# A lower bound that keeps the on-site repulsion, by freezing one spin at a time: H₅⁻ as a straight chain with spacing 0.75 Å

H₅⁻, as a straight chain with spacing 0.75 Å. We keep all 6 electrons, in 5 atom-centred combinations of RHF/6-31G orbitals. They are 1 = s(H1), 2 = s(H2), 3 = s(H3), 4 = s(H4), 5 = s(H5). Only the Coulomb integrals (pp|qq) are kept, and the mean field of the others is included in h.

H = Σ h_pq E_pq + ½ Σ (pq|rs) (E_pq E_rs − δ_qr E_ps), where E_pq = a†_p↑ a_q↑ + a†_p↓ a_q↓. It is defined by these rounded integrals, in units of 10 millihartree, with h_pq = h_qp and (pq|rs) = (qp|rs) = (rs|pq). Any others are zero.
h11 = −156, h22 = −192, h33 = −193, h44 = −192, h55 = −156, h12 = −43, h13 = 12, h15 = −3, h23 = −59, h24 = 14, h34 = −59, h35 = 12, h45 = −43
(11|11) = 70, (11|22) = 49, (11|33) = 30, (11|44) = 21, (11|55) = 16, (22|22) = 99, (22|33) = 58, (22|44) = 34, (22|55) = 21, (33|33) = 97, (33|44) = 58, (33|55) = 30, (44|44) = 99, (44|55) = 49, (55|55) = 70

Proved bounds are rounded outwards, gaps and percentages come from the printed bounds, and a number after “at most” is rounded up. Means, estimates and other approximate numbers below are rounded one at a time, so a list of them can miss its exact total in the last digit, and one that shows as zero may just be small.

The aim is to bound the lowest energy E of 6 electrons from below, by an argument whose matrices have only one row for each orbital. Write n1 = E_11, T12 = E_12 + E_21 and so on, and |A|² = A†A.

## A trial state

For an upper bound use a Gutzwiller state ψ. Start from the determinant with these molecular orbitals, given as unnormalized combinations of orbitals 1 to 5:
two electrons in each of (10, 5, −1, −2, 1), (1, −2, −1, 5, 10) and (−1, 6, 10, 6, −1)
Expand it in occupations of the original orbitals, and multiply each term by g_p for every doubly occupied p, with g = (0.8, 0.9, 0.9, 0.9, 0.8).
Summing exactly over its 100 determinants gives, for the occupations and the main hops,
⟨n1⟩ ≈ 1.47, ⟨n2⟩ ≈ 0.94, ⟨n3⟩ ≈ 1.18, ⟨n4⟩ ≈ 0.94, ⟨n5⟩ ≈ 1.47, ⟨T12⟩ ≈ 1.41, ⟨T13⟩ ≈ −0.56, ⟨T23⟩ ≈ 1.27, ⟨T24⟩ ≈ 0.14, ⟨T34⟩ ≈ 1.27, ⟨T35⟩ ≈ −0.56, ⟨T45⟩ ≈ 1.41
The one-electron part of H has the mean −1331.956 and the repulsion 586.905, both rounded up, so E ≤ −745.05.

## Dropping the fluctuations

Measure the charges from round values near their means, δn = n − (1.5, 0.9, 1.2, 0.9, 1.5), and let W = ½ Σ (pp|qq) δn_p δn_q, summed over all p and q. Then
H − W = −793.35 + 37 n1 + 52.8 n2 + 69.3 n3 + 52.8 n4 + 37 n5 − 43 T12 + 12 T13 − 3 T15 − 59 T23 + 14 T24 − 59 T34 + 12 T35 − 43 T45
Call the matrix of this one-electron operator F. Its eigenvalues, rounded down and checked exactly, are −22.91, −3.61, 27.7, 82.4 and 165.3. The Coulomb matrix (pp|qq) is positive definite, so dropping W and filling the lowest levels gives Onsager's bound, E ≥ −793.35 − 2·22.91 − 2·3.61 + 2·27.7 = −790.99.

That is about 45.94 below the upper bound, and ⟨W⟩ in ψ accounts for 43.18 of it, because hopping keeps the charges fluctuating:
⟨δn1²⟩ ≈ 0.35, ⟨δn2²⟩ ≈ 0.46, ⟨δn3²⟩ ≈ 0.45, ⟨δn4²⟩ ≈ 0.46, ⟨δn5²⟩ ≈ 0.35

## How much on-site repulsion can be kept

The next argument can handle on-site terms ½ u_p δn_p², so take as much of them out of W as leaves the rest a sum of squares. Then Σ u_p c_p² can't exceed Σ (pp|qq) c_p c_q for any charges c that add up to zero. The tightest limits from moving one charge between two orbitals, along with the tightest for each orbital, are
u1 + u2 ≤ 71, u2 + u3 ≤ 80, u3 + u4 ≤ 80, u4 + u5 ≤ 71
W is smallest on a pattern of charges near c = (1, −2, 2, −2, 1), which gives the limit u1 + 4 u2 + 4 u3 + 4 u4 + u5 ≤ 376.
Each unit of u_p gains about ½ ⟨δn_p²⟩, and the estimates here use unrounded values. Equal values can go up to about 26.7, for an estimated gain of 27.6. By this estimate, it is better to spend where the fluctuation is largest for its coefficient in these limits. Within the limits from every possible c, we maximize a weighted sum of the √(u_p + ū), where ū is the limit for equal values. We try weighting by the fluctuations, and then by how fast each u_p raises the next argument's bound, and keep the u with the higher bound. Tuning numerically gives
u = (35, 23, 29, 23, 35), with an estimated gain of 29.4.
With these values, the rest of W is smallest on a pattern of charges near c = (3, −2, 0, 2, −3), which gives the limit 9 u1 + 4 u2 + 4 u4 + 9 u5 ≤ 820.
The δn add up to zero, so eliminate δn5 from W′ = W − ½ Σ u_p δn_p² and complete the square in each of the others in turn. The weights are about 19, 5.4, 1.0 and 0.32, all positive, so W′ ≥ 0, and dropping it leaves a Hubbard model.

## Freezing one spin at a time

Let z_p = n_p − 1 and s_pσ = 2 a†_pσ a_pσ − 1, which is ±1. Then ½ u_p z_p² = Δ_p (1 + s_p↑ s_p↓), with Δ = u/4. Following Langer and Mattis, give half of this interaction to each spin. The up electrons then move in a potential ±Δ_p that the down electrons set:
K↑ = Σ M_pq (a†_p↑ a_q↑ − ½ δ_pq), with M_pq = f_pq + δ_pq Δ_p s_p↓,
and likewise for K↓. Off the diagonal, f = F. On it, f_pp = F_pp − u_p z̄_p − μ − v_p, where z̄ = z − δn is roughly the mean of z, and μ is a chemical potential, which is tuned, and usually puts zero between the filled and empty eigenvalues of f, or near a half-filled one. The terms v_p z_p are held back to cancel ones that the squares will produce, so v is adjusted to match those, both before and after the squares are rounded. Take
Δ = (8.75, 5.75, 7.25, 5.75, 8.75)
z̄ = (0.5, −0.1, 0.2, −0.1, 0.5)
μ = 54
v = (−4.4, 0.6, −0.9, 0.6, −4.2)
Then f has the diagonal (−30.1, 0.5, 10.4, 0.5, −30.3). The constant gains tr F + Σ Δ + ½ Σ u z̄² + μ Σ z, and becomes −793.35 + 248.9 + 36.25 + 9.56 + 54 = −444.64. So
H ≥ K↑ + K↓ − 444.64 − 4.4 z1 + 0.6 z2 − 0.9 z3 + 0.6 z4 − 4.2 z5

For two vectors χ and φ, let C = Σ χ_p a_p↑ and B = Σ (Mφ)_p a_p↑. The s_p↓ commute with every a_q↑, so B†B + BB† is just |Mφ|², and the terms with six fermion operators cancel between these two squares:
|wC + B|² + |wC† − B†|² = w² |χ|² + |Mφ|² + w ([C†, B] + [B†, C])
If the χ and φ run over dual bases, the commutators add up to 4K↑. Since s² = 1, |Mφ|² = φ·Qφ + 2 Σ Δ_p φ_p (fφ)_p s_p↓, where Q = f² + Δ². So, dividing by 4w and adding the two spins,
K↑ + K↓ ≥ −Σ (w |χ|² + φ·Qφ/w)/2 − Σ r_p z_p, with r_p = Δ_p Σ φ_p (fφ)_p/w,
where the unlabelled sums run over the basis, and each member has its own w > 0. Call the first sum the cost. The lower triangle of Q, rounded, is
1: 2985
2: 565, 5559
3: 2265, −1985, 7411
4: −1181, 3495, −1985, 5559
5: 325, −1181, 2262, 573, 2997

## Choosing the basis

The simplest choice makes χ = φ each orbital in turn, with w = √Q_pp. The cost is then about 54.6 + 74.6 + 86.1 + 74.6 + 54.7 = 344.6, which would give about −789.2 if the terms in z still cancelled. That wastes the off-diagonal part of Q. Replacing the basis vector φ⁽ᵏ⁾ by φ⁽ᵏ⁾ − x φ⁽ʲ⁾, and χ⁽ʲ⁾ by χ⁽ʲ⁾ + x χ⁽ᵏ⁾, keeps the bases dual. To second order it is best at x = Q_jk/(w_j (w_j + w_k)), where it gains Q_jk²/(2 w_j w_k (w_j + w_k)). These are the pairs with a Q_jk that is not rounded to zero, or the twelve largest if there are more, worked out from the unrounded Q.

| j, k | x | estimated gain |
| --- | --- | --- |
| 1, 2 | 0.08 | 0.30 |
| 1, 3 | 0.29 | 3.87 |
| 1, 4 | −0.17 | 1.33 |
| 1, 5 | 0.05 | 0.16 |
| 2, 3 | −0.17 | 1.91 |
| 2, 4 | 0.31 | 7.37 |
| 2, 5 | −0.12 | 1.32 |
| 3, 4 | −0.14 | 1.91 |
| 3, 5 | 0.19 | 3.86 |
| 4, 5 | 0.06 | 0.31 |

No basis can bring the cost below the trace of √Q, which is about 316.1. That is reached when Σ w χχᵀ = √Q, so take the χ from completing squares in √Q, which to first order gives the x above. We choose the basis before the last adjustment of v, and so with a Q slightly different from the one shown. The dual vectors φ form a triangular matrix. Round it to one decimal, move entries below its diagonal by 0.1 where that lowers the cost, and drop those that gain almost nothing. The χ are then the exact duals of the φ, and are shown rounded. Each w is near √(φ·Qφ/|χ|²), and each cost (w |χ|² + φ·Qφ/w)/2 is rounded up.

| φ | χ | φ·Qφ | w | cost |
| --- | --- | --- | --- | --- |
| (1, 0, 0, 0, 0) | (1, 0.2, 0.36, −0.22, 0.046) | 2984.6 | 49 | 60.35 |
| (−0.2, 1, 0, 0, 0) | (0, 1, −0.2, 0.4, −0.22) | 5453 | 66 | 82.51 |
| (−0.4, 0.2, 1, 0, 0) | (0, 0, 1, 0, 0.2) | 5415 | 72 | 75.05 |
| (0.3, −0.4, 0, 1, 0) | (0, 0, 0, 1, 0.3) | 3077 | 53 | 57.92 |
| (−0.1, 0.3, −0.2, −0.3, 1) | (0, 0, 0, 0, 1) | 1658 | 41 | 40.72 |

They give r ≈ (−4.414, 0.595, −0.933, 0.589, −4.162). Since |z_p| ≤ 1, what is left of Σ (v_p − r_p) z_p is at least −0.11. Hence
E ≥ −444.64 − 60.35 − 82.51 − 75.05 − 57.92 − 40.72 − 0.11 = −761.3
which closes 65% of the gap between Onsager's bound and the upper bound.

## Where the slack is

The lower bound is at most 16.25 below the upper bound. Evaluating each nonnegative part in ψ shows where that slack lies.

| part | slack |
| --- | --- |
| W′, the repulsion that was dropped | 13.83 |
| the squares of the first row | 0.42 |
| the squares of the second row | 0.28 |
| the squares of the third row | 0.44 |
| the squares of the fourth row | 0.35 |
| the squares of the fifth row | 0.82 |
| rounding, and the leftover terms in z | 0.13 |
| rounding of the total and of the rows above | −0.02 |

## Result

So −761.30 ≤ E ≤ −745.05 is proved for this Hamiltonian. The window is 16.25 wide (about 163 millihartree). Diagonalizing in floating point gives E ≈ −745.83, which isn't part of the proof.

# The same method for H₅⁻ as a straight chain with spacing 0.95 Å

H₅⁻, as a straight chain with spacing 0.95 Å. We keep all 6 electrons, in 5 atom-centred combinations of RHF/6-31G orbitals. They are 1 = s(H1), 2 = s(H2), 3 = s(H3), 4 = s(H4), 5 = s(H5). Only the Coulomb integrals (pp|qq) are kept, and the mean field of the others is included in h.

H = Σ h_pq E_pq + ½ Σ (pq|rs) (E_pq E_rs − δ_qr E_ps), where E_pq = a†_p↑ a_q↑ + a†_p↓ a_q↓. It is defined by these rounded integrals, in units of 10 millihartree, with h_pq = h_qp and (pq|rs) = (qp|rs) = (rs|pq). Any others are zero.
h11 = −145, h22 = −178, h33 = −184, h44 = −178, h55 = −145, h12 = −30, h13 = 9, h14 = −1, h15 = −1, h23 = −37, h24 = 9, h25 = −1, h34 = −37, h35 = 9, h45 = −30
(11|11) = 69, (11|22) = 44, (11|33) = 26, (11|44) = 18, (11|55) = 13, (22|22) = 87, (22|33) = 48, (22|44) = 27, (22|55) = 18, (33|33) = 84, (33|44) = 48, (33|55) = 26, (44|44) = 87, (44|55) = 44, (55|55) = 69

The aim is to bound the lowest energy E of 6 electrons from below, by an argument whose matrices have only one row for each orbital.

## A trial state

For an upper bound use a Gutzwiller state ψ. Start from the determinant with these molecular orbitals, given as unnormalized combinations of orbitals 1 to 5:
two electrons in each of (20, 10, −2, −3, 2), (2, −3, −2, 10, 20) and (−2, 11, 20, 11, −2)
Expand it in occupations of the original orbitals, and multiply each term by g_p for every doubly occupied p, with g = (0.7, 0.9, 0.85, 0.9, 0.7).
Summing exactly over its 100 determinants gives, for the occupations and the main hops,
⟨n1⟩ ≈ 1.42, ⟨n2⟩ ≈ 0.96, ⟨n3⟩ ≈ 1.24, ⟨n4⟩ ≈ 0.96, ⟨n5⟩ ≈ 1.42, ⟨T12⟩ ≈ 1.48, ⟨T13⟩ ≈ −0.63, ⟨T23⟩ ≈ 1.20, ⟨T24⟩ ≈ 0.14, ⟨T34⟩ ≈ 1.20, ⟨T35⟩ ≈ −0.63, ⟨T45⟩ ≈ 1.48
The one-electron part of H has the mean −1169.707 and the repulsion 516.056, both rounded up, so E ≤ −653.65.

## Dropping the fluctuations

Measure the charges from round values near their means, δn = n − (1.4, 1, 1.2, 1, 1.4), and let W = ½ Σ (pp|qq) δn_p δn_q, summed over all p and q. Then
H − W = −711.36 + 28.5 n1 + 36.9 n2 + 43.6 n3 + 36.9 n4 + 28.5 n5 − 30 T12 + 9 T13 − T14 − T15 − 37 T23 + 9 T24 − T25 − 37 T34 + 9 T35 − 30 T45
Its eigenvalues, rounded down and checked exactly, are −12.64, −0.32, 20.52, 57.71 and 109.1. The Coulomb matrix (pp|qq) is positive definite, so dropping W and filling the lowest levels gives Onsager's bound, E ≥ −711.36 − 2·12.64 − 2·0.32 + 2·20.52 = −696.24.

That is about 42.59 below the upper bound, and ⟨W⟩ in ψ accounts for 39.63 of it, because hopping keeps the charges fluctuating:
⟨δn1²⟩ ≈ 0.35, ⟨δn2²⟩ ≈ 0.44, ⟨δn3²⟩ ≈ 0.43, ⟨δn4²⟩ ≈ 0.44, ⟨δn5²⟩ ≈ 0.35

## How much on-site repulsion can be kept

The next argument can handle on-site terms ½ u_p δn_p², so take as much of them out of W as leaves the rest a sum of squares. Then Σ u_p c_p² can't exceed Σ (pp|qq) c_p c_q for any charges c that add up to zero. The tightest limits from moving one charge between two orbitals, along with the tightest for each orbital, are
u1 + u2 ≤ 68, u2 + u3 ≤ 75, u3 + u4 ≤ 75, u4 + u5 ≤ 68
W is smallest on a pattern of charges near c = (1, −2, 2, −2, 1), which gives the limit u1 + 4 u2 + 4 u3 + 4 u4 + u5 ≤ 356.
Equal values can go up to about 25.3, for an estimated gain of 25.5. Tuning numerically gives
u = (39, 19, 29, 19, 39), with an estimated gain of 28.3.
With these values, the rest of W is smallest on a pattern of charges near c = (3, −2, 0, 2, −3), which gives the limit 9 u1 + 4 u2 + 4 u4 + 9 u5 ≤ 864.
The δn add up to zero, so eliminate δn5 from W′ = W − ½ Σ u_p δn_p² and complete the square in each of the others in turn. The weights are about 17, 3.8, 2.0 and 0.62, all positive, so W′ ≥ 0, and dropping it leaves a Hubbard model.

## Freezing one spin at a time

Take
Δ = (9.75, 4.75, 7.25, 4.75, 9.75)
z̄ = (0.4, 0, 0.2, 0, 0.4)
μ = 38
v = (−4.3, 0.2, −1.7, 0.2, −4.6)
Then f has the diagonal (−20.8, −1.3, 1.5, −1.3, −20.5). The constant gains tr F + Σ Δ + ½ Σ u z̄² + μ Σ z, and becomes −711.36 + 174.4 + 36.25 + 6.82 + 38 = −455.89. So
H ≥ K↑ + K↓ − 455.89 − 4.3 z1 + 0.2 z2 − 1.7 z3 + 0.2 z4 − 4.6 z5

The lower triangle of Q, rounded, is
1: 1511
2: 322, 2375
3: 964, −619, 2955
4: −551, 1406, −619, 2375
5: 182, −551, 967, 313, 1498

## Choosing the basis

The simplest choice makes χ = φ each orbital in turn, with w = √Q_pp. The cost is then about 38.9 + 48.7 + 54.4 + 48.7 + 38.7 = 229.4, which would give about −685.3 if the terms in z still cancelled. That wastes the off-diagonal part of Q. These are the pairs with a Q_jk that is not rounded to zero, or the twelve largest if there are more, worked out from the unrounded Q.

| j, k | x | estimated gain |
| --- | --- | --- |
| 1, 2 | 0.09 | 0.31 |
| 1, 3 | 0.27 | 2.36 |
| 1, 4 | −0.16 | 0.91 |
| 1, 5 | 0.06 | 0.14 |
| 2, 3 | −0.12 | 0.70 |
| 2, 4 | 0.30 | 4.27 |
| 2, 5 | −0.13 | 0.92 |
| 3, 4 | −0.11 | 0.70 |
| 3, 5 | 0.19 | 2.39 |
| 4, 5 | 0.07 | 0.30 |

No basis can bring the cost below the trace of √Q, which is about 212.0. That is reached when Σ w χχᵀ = √Q, so take the χ from completing squares in √Q, which to first order gives the x above.

| φ | χ | φ·Qφ | w | cost |
| --- | --- | --- | --- | --- |
| (1, 0, 0, 0, 0) | (1, 0.2, 0.26, −0.22, 0.03) | 1510.7 | 36 | 41.81 |
| (−0.2, 1, 0, 0, 0) | (0, 1, −0.2, 0.4, −0.22) | 2307 | 43 | 53.67 |
| (−0.3, 0.2, 1, 0, 0) | (0, 0, 1, 0, 0.2) | 2320.8 | 47 | 49.13 |
| (0.3, −0.4, 0, 1, 0) | (0, 0, 0, 1, 0.3) | 1359 | 35 | 38.49 |
| (−0.1, 0.3, −0.2, −0.3, 1) | (0, 0, 0, 0, 1) | 850.6 | 29 | 29.17 |

They give r ≈ (−4.32, 0.23, −1.72, 0.25, −4.54). Since |z_p| ≤ 1, what is left of Σ (v_p − r_p) z_p is at least −0.18. Hence
E ≥ −455.89 − 41.81 − 53.67 − 49.13 − 38.49 − 29.17 − 0.18 = −668.34
which closes 66% of the gap between Onsager's bound and the upper bound.

## Where the slack is

The lower bound is at most 14.69 below the upper bound.

| part | slack |
| --- | --- |
| W′, the repulsion that was dropped | 11.37 |
| the squares of the first row | 0.70 |
| the squares of the second row | 0.33 |
| the squares of the third row | 0.74 |
| the squares of the fourth row | 0.40 |
| the squares of the fifth row | 0.96 |
| rounding, and the leftover terms in z | 0.19 |

## Result

So −668.34 ≤ E ≤ −653.65 is proved for this Hamiltonian. The window is 14.69 wide (about 147 millihartree). Diagonalizing in floating point gives E ≈ −654.43, which isn't part of the proof.

# The same method for H₅⁻ as a straight chain with spacing 1.70 Å

H₅⁻, as a straight chain with spacing 1.70 Å. We keep all 6 electrons, in 5 atom-centred combinations of RHF/6-31G orbitals. They are 1 = s(H1), 2 = s(H2), 3 = s(H3), 4 = s(H4), 5 = s(H5). Only the Coulomb integrals (pp|qq) are kept, and the mean field of the others is included in h.

H = Σ h_pq E_pq + ½ Σ (pq|rs) (E_pq E_rs − δ_qr E_ps), where E_pq = a†_p↑ a_q↑ + a†_p↓ a_q↓. It is defined by these rounded integrals, in units of 10 millihartree, with h_pq = h_qp and (pq|rs) = (qp|rs) = (rs|pq). Any others are zero.
h11 = −114, h22 = −137, h33 = −142, h44 = −137, h55 = −114, h12 = −10, h13 = 3, h15 = −1, h23 = −10, h24 = 2, h34 = −10, h35 = 3, h45 = −10
(11|11) = 62, (11|22) = 30, (11|33) = 16, (11|44) = 10, (11|55) = 8, (22|22) = 68, (22|33) = 30, (22|44) = 16, (22|55) = 10, (33|33) = 63, (33|44) = 30, (33|55) = 16, (44|44) = 68, (44|55) = 30, (55|55) = 62

The aim is to bound the lowest energy E of 6 electrons from below, by an argument whose matrices have only one row for each orbital.

## A trial state

For an upper bound use a Gutzwiller state ψ. Start from the determinant with these molecular orbitals, given as unnormalized combinations of orbitals 1 to 5:
two electrons in each of (20, 10, −1, −2, 1), (1, −2, −1, 10, 20) and (−3, 9, 20, 9, −3)
Expand it in occupations of the original orbitals, and multiply each term by g_p for every doubly occupied p, with g = (0.4, 0.65, 0.6, 0.65, 0.4).
Summing exactly over its 100 determinants gives, for the occupations and the main hops,
⟨n1⟩ ≈ 1.29, ⟨n2⟩ ≈ 1.03, ⟨n3⟩ ≈ 1.37, ⟨n4⟩ ≈ 1.03, ⟨n5⟩ ≈ 1.29, ⟨T12⟩ ≈ 1.41, ⟨T23⟩ ≈ 1.02, ⟨T34⟩ ≈ 1.02, ⟨T45⟩ ≈ 1.41
The one-electron part of H has the mean −822.589 and the repulsion 347.056, both rounded up, so E ≤ −475.53.

## Dropping the fluctuations

Measure the charges from round values near their means, δn = n − (1.3, 1, 1.4, 1, 1.3), and let W = ½ Σ (pp|qq) δn_p δn_q, summed over all p and q. Then
H − W = −510.28 + 8.4 n1 + 7 n2 + 16.3 n3 + 7 n4 + 8.4 n5 − 10 T12 + 3 T13 − T15 − 10 T23 + 2 T24 − 10 T34 + 3 T35 − 10 T45
Its eigenvalues, rounded down and checked exactly, are −4.92, −3.04, 6.43, 17.43 and 31.17. The Coulomb matrix (pp|qq) is positive definite, so dropping W and filling the lowest levels gives Onsager's bound, E ≥ −510.28 − 2·4.92 − 2·3.04 + 2·6.43 = −513.34.

That is about 37.81 below the upper bound, and ⟨W⟩ in ψ accounts for 29.37 of it, because hopping keeps the charges fluctuating:
⟨δn1²⟩ ≈ 0.27, ⟨δn2²⟩ ≈ 0.31, ⟨δn3²⟩ ≈ 0.33, ⟨δn4²⟩ ≈ 0.31, ⟨δn5²⟩ ≈ 0.27

## How much on-site repulsion can be kept

The next argument can handle on-site terms ½ u_p δn_p², so take as much of them out of W as leaves the rest a sum of squares. Then Σ u_p c_p² can't exceed Σ (pp|qq) c_p c_q for any charges c that add up to zero. The tightest limits from moving one charge between two orbitals, along with the tightest for each orbital, are
u1 + u2 ≤ 70, u2 + u3 ≤ 71, u3 + u4 ≤ 71, u4 + u5 ≤ 70
W is smallest on a pattern of charges near c = (1, −2, 2, −2, 1), which gives the limit u1 + 4 u2 + 4 u3 + 4 u4 + u5 ≤ 392.
Equal values can go up to about 27.6, for an estimated gain of 20.8. Tuning numerically gives
u = (40, 23, 30, 23, 40), with an estimated gain of 23.1.
With these values, the rest of W is smallest on a pattern of charges near c = (3, −2, 0, 2, −3), which gives the limit 9 u1 + 4 u2 + 4 u4 + 9 u5 ≤ 908.
The δn add up to zero, so eliminate δn5 from W′ = W − ½ Σ u_p δn_p² and complete the square in each of the others in turn. The weights are about 14, 2.9, 0.91 and 0.29, all positive, so W′ ≥ 0, and dropping it leaves a Hubbard model.

## Freezing one spin at a time

Take
Δ = (10, 5.75, 7.5, 5.75, 10)
z̄ = (0.3, 0, 0.4, 0, 0.3)
μ = 10
v = (−4.2, −0.3, −2, −0.5, −4.3)
Then f has the diagonal (−9.4, −2.7, −3.7, −2.5, −9.3). The constant gains tr F + Σ Δ + ½ Σ u z̄² + μ Σ z, and becomes −510.28 + 47.1 + 39 + 6 + 10 = −408.18. So
H ≥ K↑ + K↓ − 408.18 − 4.2 z1 − 0.3 z2 − 2 z3 − 0.5 z4 − 4.3 z5

The lower triangle of Q, rounded, is
1: 298
2: 91, 244
3: 58, 14, 288
4: −40, 90, 12, 243
5: 28, −40, 58, 88, 296

## Choosing the basis

The simplest choice makes χ = φ each orbital in turn, with w = √Q_pp. The cost is then about 17.3 + 15.6 + 17.0 + 15.6 + 17.2 = 82.7, which would give about −490.9 if the terms in z still cancelled. That wastes the off-diagonal part of Q. These are the pairs with a Q_jk that is not rounded to zero, or the twelve largest if there are more, worked out from the unrounded Q.

| j, k | x | estimated gain |
| --- | --- | --- |
| 1, 2 | 0.16 | 0.47 |
| 1, 3 | 0.10 | 0.17 |
| 1, 4 | −0.07 | 0.09 |
| 1, 5 | 0.05 | 0.04 |
| 2, 3 | 0.03 | 0.01 |
| 2, 4 | 0.18 | 0.53 |
| 2, 5 | −0.08 | 0.09 |
| 3, 4 | 0.02 | 0.01 |
| 3, 5 | 0.10 | 0.17 |
| 4, 5 | 0.17 | 0.44 |

No basis can bring the cost below the trace of √Q, which is about 80.0. That is reached when Σ w χχᵀ = √Q, so take the χ from completing squares in √Q, which to first order gives the x above.

| φ | χ | φ·Qφ | w | cost |
| --- | --- | --- | --- | --- |
| (1, 0, 0, 0, 0) | (1, 0.2, 0.1, −0.14, 0.03) | 298.4 | 17 | 17.88 |
| (−0.2, 1, 0, 0, 0) | (0, 1, 0, 0.3, −0.11) | 219.9 | 14 | 15.57 |
| (−0.1, 0, 1, 0, 0) | (0, 0, 1, 0, 0.1) | 279.4 | 17 | 16.81 |
| (0.2, −0.3, 0, 1, 0) | (0, 0, 0, 1, 0.3) | 196.6 | 13 | 14.65 |
| (−0.1, 0.2, −0.1, −0.3, 1) | (0, 0, 0, 0, 1) | 232.6 | 15 | 15.26 |

They give r ≈ (−4.272, −0.329, −1.968, −0.468, −4.333). Since |z_p| ≤ 1, what is left of Σ (v_p − r_p) z_p is at least −0.2. Hence
E ≥ −408.18 − 17.88 − 15.57 − 16.81 − 14.65 − 15.26 − 0.2 = −488.55
which closes 66% of the gap between Onsager's bound and the upper bound.

## Where the slack is

The lower bound is at most 13.02 below the upper bound.

| part | slack |
| --- | --- |
| W′, the repulsion that was dropped | 6.29 |
| the squares of the first row | 1.58 |
| the squares of the second row | 0.59 |
| the squares of the third row | 1.87 |
| the squares of the fourth row | 0.80 |
| the squares of the fifth row | 1.65 |
| rounding, and the leftover terms in z | 0.25 |
| rounding of the total and of the rows above | −0.01 |

## Result

So −488.55 ≤ E ≤ −475.53 is proved for this Hamiltonian. The window is 13.02 wide (about 130 millihartree). Diagonalizing in floating point gives E ≈ −476.02, which isn't part of the proof.